Six strictly correlated electrons in a row of three Gaussian dots

On a continuous line, the density ρ is a sum of normalized peaks, with weights 2 for exp(−2x²), 2 for exp(−(x − 4)²) and 2 for exp(−0.5(x − 7)²). Pairs at distance d repel with w = 1/(d + 1). V is the least mean repulsion of any plan, a joint distribution of the six positions with density ρ.

Bounds on the repulsion are rounded outwards (lower ones down, upper ones up). Gaps come from the printed numbers.

Let N(x) be the mean number to the left of x. For falling, convex w, Seidl's plan is optimal (Colombo, De Pascale and Di Marino): draw t uniformly from (0, 1), and put the electrons where N(x) = t, t + 1, t + 2, t + 3, t + 4 and t + 5. It keeps the count in every interval as steady as whole numbers allow. Here the electrons' territories meet at x = 0.00, 1.66, 4.00, 5.24 and 7.00.

To bound its energy, cut t into K equal slices. Since w is convex, a pair's mean repulsion in a slice is at least w at its mean distance (Jensen), and at most the chord of w there, drawn across all distances that the positions' ranges allow (w at the least, if they are unbounded). For K = 5, with the chords from unrounded positions:
t | ranges of the positions | mean positions | repulsion ≥ | ≤
0 to 0.2 | −∞ to −0.64, 0.00 to 0.13, 1.66 to 3.09, 4.00 to 4.17, 5.24 to 5.75, 7.00 to 7.25 | −0.877, 0.063, 2.760, 4.086, 5.500, 7.126 | 3.820 | 4.106
0.2 to 0.4 | −0.64 to −0.42, 0.13 to 0.26, 3.09 to 3.40, 4.17 to 4.36, 5.75 to 6.16, 7.25 to 7.52 | −0.52, 0.19, 3.26, 4.27, 5.97, 7.39 | 3.912 | 3.946
0.4 to 0.6 | −0.42 to −0.26, 0.26 to 0.42, 3.40 to 3.63, 4.36 to 4.58, 6.16 to 6.48, 7.52 to 7.84 | −0.33865, 0.33865, 3.52050, 4.46605, 6.32450, 7.67731 | 3.896 | 3.924
0.6 to 0.8 | −0.26 to −0.13, 0.42 to 0.64, 3.63 to 3.82, 4.58 to 4.85, 6.48 to 6.75, 7.84 to 8.28 | −0.193, 0.522, 3.726, 4.704, 6.614, 8.045 | 3.817 | 3.848
0.8 to 1 | −0.13 to 0.00, 0.64 to 1.66, 3.82 to 4.00, 4.85 to 5.24, 6.75 to 7.00, 8.28 to ∞ | −0.063, 0.876, 3.909, 5.030, 6.874, 8.755 | 3.611 | 3.834

Averaging over the slices, with the last upper bound standing for V in gap/V:
K | V ≥ | V ≤ | gap/V | time
1 | 3.80 | 6.06 | 59% | 0.02 s
2 | 3.80 | 4.38 | 15% | 0.02 s
5 | 3.8112 | 3.9316 | 3.2% | 0.05 s
20 | 3.8153 | 3.8294 | 0.37% | 0.2 s
100 | 3.81607 | 3.81748 | 0.037% | 0.9 s
500 | 3.816151 | 3.816315 | 0.0043% | 5 s

The dual certificate is the Kantorovich potential u, whose slope at x is the leftward force from the other electrons when one is at x. With u(−∞) = 0, uncertified and from unrounded positions:
x | ρ | N(x) | the others | u′ | u
−1 | 0.22 | 0.046 | 0.0, 2.6, 4.0, 5.4, 7.1 | 0.35 | 1.18
1 | 0.22 | 1.955 | 0.0, 4.0, 5.1, 6.9, 9.0 | −0.11 | 1.41
2 | 0.021 | 2.005 | −1.4, 0.0, 4.0, 5.3, 7.0 | 0.03 | 1.39
3 | 0.42 | 2.157 | −0.7, 0.1, 4.1, 5.6, 7.2 | 0.22 | 1.52
4 | 1.1 | 3.003 | −1.5, 0.0, 1.9, 5.2, 7.0 | 0.09 | 1.77
5 | 0.52 | 3.888 | −0.1, 0.8, 3.9, 6.9, 8.6 | −0.12 | 1.65
6 | 0.50 | 4.313 | −0.5, 0.2, 3.3, 4.3, 7.4 | −0.07 | 1.53
7 | 0.80 | 5.000 | 0.0, 1.7, 4.0, 5.2, 11.2 | −0.20 | 1.46
8 | 0.48 | 5.683 | −0.2, 0.5, 3.7, 4.7, 6.6 | −0.29 | 1.17
9 | 0.11 | 5.954 | 0.0, 1.0, 4.0, 5.1, 6.9 | −0.20 | 0.93

Moving the peaks, with their shapes fixed (K = 200):
centres | V ≥ | V ≤
0, 2, 3.5 | 5.43546 | 5.43606
0, 3, 5.25 | 4.44300 | 4.44353
0, 6, 10.5 | 3.10619 | 3.10694
0, 8, 14 | 2.72348 | 2.72436